15 pairs in 30 random-matrix levels, with a coupling of finite range in energy

A grain has 30 twofold levels at ε₁, …, ε₃₀ = 0, 1.5, 2.2, 2.6, 4.4, 5.2, 6, 6.4, 7.4, 9.4, 10.5, 11, 12.2, 12.5, 13.3, 14.8, 15, 16, 18, 18.7, 20.4, 20.6, 22, 22.9, 23.7, 26.1, 26.3, 26.9, 27.9, 29. With b_i† creating a pair in level i and n_i = b_i†b_i = 0 or 1, H = Σ 2ε_i n_i − Σ G_ij b_i†b_j, where G_ij = 1 for |i − j| ≤ 2 and 0 beyond. Bound the lowest energy E of 30 electrons that are all paired (1.6×10⁸ states).

Bounds are rounded outwards (lower ones down, upper ones up). Gaps come from the printed numbers.

The best single filling of 15 levels gives E ≤ 209.2 − 15 = 194.2. Second-order perturbation theory lowers that by 1²/3 + 1²/3.4 + 1²/4.6 ≈ 0.845, to 193.355, which the bounds below show to be over E. ⟨H⟩ is linear in the positive matrix P_ij = ⟨b_i†b_j⟩ of trace 15, and a single pair's energies are ≥ −1.70, 1.37, 3.44, 4.76, …, so E ≥ 15·(−1.70) = −25.50. Yang's cap of 15·16/30 = 8 on P's eigenvalues gives E ≥ 8·(−1.70) + 7·1.37 ≥ −4.01.

Projected BCS gives E ≤ 192.847, a gain of 1.353 on the single filling, and gaps are shares of that. Minimizing ⟨H⟩ under more and more conditions that every state obeys (⪰ 0 marks a Gram matrix) gives lower bounds:
(1) P ⪰ 0, ⟨n_i⟩ ≤ 1 and Σ⟨n_i⟩ = 15 (465 moments, 0.3 s): E ≥ 139.147, gap 3969%. This optimum has |P(1,2)| = 1.00, above √((1 − ⟨n₁⟩)(1 − ⟨n₂⟩)) = √((1 − 1.00)(1 − 1.00)), which (2) forbids.
(2) Holes, ⟨b_i b_j†⟩ ⪰ 0 (465 moments, 0.3 s): E ≥ 191.682, gap 86%.
(3) Positive density matrices for all 435 sets of two levels (900 moments, 1 s): E ≥ 191.682, no gain to these digits.
(4) ⟨n_i n_j⟩ ⪰ 0 and Σ_j ⟨n_i n_j⟩ = 15⟨n_i⟩ (900 moments, 2 s): E ≥ 192.709, gap 10%. This optimum violates (5), with the eigenvalue −0.0039 at k = 14.
(5) The 60 matrices ⟨m b_i†b_j + (1 − m) b_j b_i†⟩ ⪰ 0, with m = n_k or 1 − n_k and i, j ≠ k (900 moments, 5 s): E ≥ 192.710, gap 10%.
At (5), dropping (2) gives 192.710, (3) gives 191.999 and (4) gives 192.629.

Some of the moments at some of these optima (uncertified), beside the trial states':
optimum | (1) | (2) | (4) | projected BCS
⟨n₁⟩ | 1.00 | 1.00 | 1.00 | 1.00
⟨n₁₂⟩ | 1.00 | 0.96 | 0.99 | 0.99
⟨n₁₃⟩ | 1.00 | 0.79 | 0.93 | 0.95
⟨n₁₄⟩ | 1.00 | 0.55 | 0.84 | 0.88
⟨n₁₅⟩ | 0.81 | 0.50 | 0.67 | 0.70
⟨n₁₆⟩ | 0.14 | 0.50 | 0.29 | 0.26
⟨n₁₇⟩ | 0.05 | 0.50 | 0.22 | 0.18
⟨n₁₈⟩ | 0.01 | 0.18 | 0.06 | 0.04
⟨n₁₉⟩ | 0.0006 | 0.02 | 0.01 | 0.005
P(15,1) | 0.90 | 0.00 | 0.00 | 0.00
P(15,14) | 0.90 | 0.47 | 0.21 | 0.18
P(15,16) | 0.33 | 0.50 | 0.28 | 0.33
P(15,17) | 0.20 | 0.50 | 0.33 | 0.28
P's top eigenvalue | 15.00 | 2.52 | 1.50 | 1.44

In all, E is 192.710 to 192.847, with the lower bound from step (5), whose own certificate isn't printed. Other sectors are bounded by separate runs of step (5) and of the trial states. A single electron added to level 16 blocks it and brings ε = 14.8, for an energy of 208.645 to 208.650, while 15 pairs have 192.710 to 192.847 and 16 have 220.484 to 220.640. The first minus the mean of the other two, an odd–even difference, is 1.901 to 2.053, so an unpaired electron in this level costs energy.